The 6hδ level of LiH³⁺ at R = 3 bohr

An electron in ℝ³ has H = −½Δ − 3/r_A − 1/r_B in atomic units, with A and B fixed 3 apart. In ξ = (r_A+r_B)/3 and η = (r_B−r_A)/3, 6hδ has axial angular momentum m = 2, no node in ξ and 3 nodes in η. We enclose the 6hδ eigenvalue E.

Bounds are rounded outwards (lower ones down, upper ones up). Gaps and percentages come from the printed numbers, unless stated otherwise.

At R = 0 the level is the 6h state of charge 4, at −2/9. 3dδ, 4fδ, 5gδ and 6hδ never cross, so at large R they end at −1/2 (n = 3 on A), −9/32 (n = 4 on A), −9/50 (n = 5 on A) and −1/8 (n = 6 on A), 6hδ with parabolic numbers n₁ = 0, n₂ = 3. The united-atom series −2/9 − (4/19305)R² estimates −0.224087, without proof.

With E = −(2/9)p², 2r_Ar_B(H−E) splits into
X = −∂(ξ²−1)∂ + 4/(ξ²−1) + p²(ξ²−1) − 12ξ on ξ > 1 and Y = −∂(1−η²)∂ + 4/(1−η²) + p²(1−η²) − 6η on |η| < 1.
Let α be X's lowest eigenvalue, and β Y's fourth. Both grow with p, and they cancel at the p of 6hδ. So any p and λ with α ≥ λ ≥ −β prove E ≥ −(2/9)p², and the reverse inequalities prove the reverse.

For a lower bound take p = 1.015 and λ = −30.5, and put ν = 12/2p = 1200/203 and x = 2.03(ξ−1). Expand in Laguerre functions, f = x e^(−x/2) Σ cₖLₖ⁽²⁾(x), whose squared norms go as the binomials C(k+2,2). X is the diagonal 4.06(k+3/2) − ν(ν−1) − 12, plus D†D with D = x d/dx + x/2 − 997/203, minus 4.06/(x+4.06). D†D is a sum of squares that link neighbouring k. The last term is −1 plus more squares, since f²x/(x+4.06) is the minimum of (f−d)² + xd²/4.06 over a second series d with coefficients dₖ. Dropping the squares that reach k ≥ 3 can only lower X + 30.5. It leaves a diagonal tail ≥ 6.73 and this form, exact in the proof and rounded here:
−5.442c₀² − 4.147c₁² + 16.07c₂² + (3.911c₀ + 3c₁)² + 3(2.911c₁ + 4c₂)² + (c₀ − d₀)² + 3(c₁ − d₁)² + 6(c₂ − d₂)² + 0.7389(d₀ − d₁)² + 2.956(d₁ − d₂)².
Gaussian elimination, here and below on the exact form, gives the pivots 1.74 (d₀), 10.3 (c₀), 6.36 (d₁), 18.9 (c₁), 7.51 (d₂), 3.50 (c₂). Each negative one counts an eigenvalue under λ, and with no negative pivot, α ≥ −30.5.

On series Σ (2l+1)uₗPₗ⁽²⁾(η) of associated Legendre functions, Y − 30.5 has the form Σ C(l+2,4)[(2l+1)(l²+l−36.5)uₗ² + 6(l+3)(uₗ−uₗ₊₁)² + 1.030225(l+3)(l+4)(uₗ−uₗ₊₂)²/(2l+3)]. Dropping the squares that reach l ≥ 9 leaves a tail ≥ 53.5 and this symmetric 7×7 band matrix:
l | diagonal | to l+1 | to l+2 | pivot
2 | −118.1 | −30 | −4.415 | −118
3 | −623.5 | −180 | −24.04 | −616
4 | −1334 | −630 | −78.67 | −1282
5 | 31.24 | −1680 | −199.7 | 335
6 | 10976 | −3780 | −432.7 | 2932
7 | 48395 | −7560 | – | 40552
8 | 134728 | – | – | 132980
With 3 negative pivots, β ≥ 30.5 and E ≥ −(2/9)(1.015)² ≥ −0.229.

For an upper bound keep every square, but set the coefficients with k ≥ 3 or l ≥ 9 to zero, which can only raise α and β. At p = 0.99, λ = −30.8 and ν = 200/33, X + 30.8 gives
−6.930c₀² − 8.911c₁² + 5.938c₂² + (4.061c₀ + 3c₁)² + 3(3.061c₁ + 4c₂)² + 6(2.061c₂)² + (c₀ − d₀)² + 3(c₁ − d₁)² + 6(c₂ − d₂)² + 0.7576(d₀ − d₁)² + 3.030(d₁ − d₂)² + 7.576d₂²,
which is about −7.5 at (d₀, c₀, d₁, c₁, d₂, c₂) = (2, 6, −2, −5, 0, 2), so α < −30.8. Y − 30.8 gives Σ C(l+2,4)[(2l+1)(l²+l−36.8)uₗ² + 6(l+3)(uₗ−uₗ₊₁)² + 0.9801(l+3)(l+4)(uₗ−uₗ₊₂)²/(2l+3)]:
l | diagonal | to l+1 | to l+2 | pivot
2 | −119.8 | −30 | −4.200 | −120
3 | −635.1 | −180 | −22.87 | −628
4 | −1379 | −630 | −74.84 | −1328
5 | −95.14 | −1680 | −190.0 | 198
6 | 10678 | −3780 | −411.6 | −2950
7 | 48617 | −7560 | – | 58153
8 | 148926 | – | – | 148185
With 4 negative pivots, β < 30.8 and E < −0.217.

Keeping N Laguerre and L Legendre terms, and tuning p, gives these bounds on E. The spreads are the distances between the two bounds on α, and on β, at the true p.
N | L | α spread | β spread | lower | upper | gap/(−E) | time
0 | 0 | – | – | −0.344 | none | – | 5 ms
2 | 5 | 6 | 0.8 | −0.246 | −0.191 | 25% | 9 ms
3 | 7 | 1 | 0.0006 | −0.2267 | −0.2196 | 3.2% | 8 ms
4 | 7 | 0.03 | 0.0006 | −0.22412 | −0.22391 | 0.094% | 9 ms
5 | 7 | 3×10⁻⁷ | 0.0006 | −0.2240504 | −0.2240463 | 0.0018% | 8 ms
5 | 9 | 3×10⁻⁷ | 4×10⁻⁸ | −0.2240463925 | −0.2240463898 | 1.2×10⁻⁶% | 9 ms
The first row, with no squares, solves 6p + 6/p − 36/p² = −11. With long cuts but one whole group of squares omitted, the bound is −0.276 without 6(1−η) (23% too low), −0.266 without D†D (19% too low), −0.2288 without the differences of the dₖ (2.1% too low) and −0.2282 without p²(1−η²) (1.9% too low). The estimate −0.224087 was 0.018% too low.

Uncertified, the eigenfunctions of X and Y for 6hδ have ⟨ξ⟩ = 5.483, ⟨ξ²⟩ = 32.72, ⟨η⟩ = −0.031 and ⟨η²⟩ = 0.434. So ⟨1/r_A⟩ = (2/3)(5.483 − 0.031)/(32.72 − 0.434) = 0.113, ⟨1/r_B⟩ = (2/3)(5.483 + 0.031)/(32.72 − 0.434) = 0.114. Their unrounded values give ⟨−½Δ⟩ = 0.228 and, by the virial theorem, dE/dR = −0.0012.

Changing the number of ξ nodes from 0, cuts that reach a gap of 0.01% before rounding give:
level | ξ, η nodes | p | N | L | E
6hδ | 0, 3 | 1.0 | 5 | 7 | [−0.22406, −0.22404]
7hδ | 1, 3 | 0.86 | 6 | 7 | [−0.16441, −0.16440]
8hδ | 2, 3 | 0.75 | 12 | 7 | [−0.12576, −0.12575]
9hδ | 3, 3 | 0.67 | 19 | 7 | [−0.099297, −0.099295]
10hδ | 4, 3 | 0.60 | 29 | 7 | [−0.080386, −0.080385]
Written as −16/(2(n−δ)²), their midpoints have the quantum defects δ ≈ 0.025, 0.024, 0.024, 0.024 and 0.024.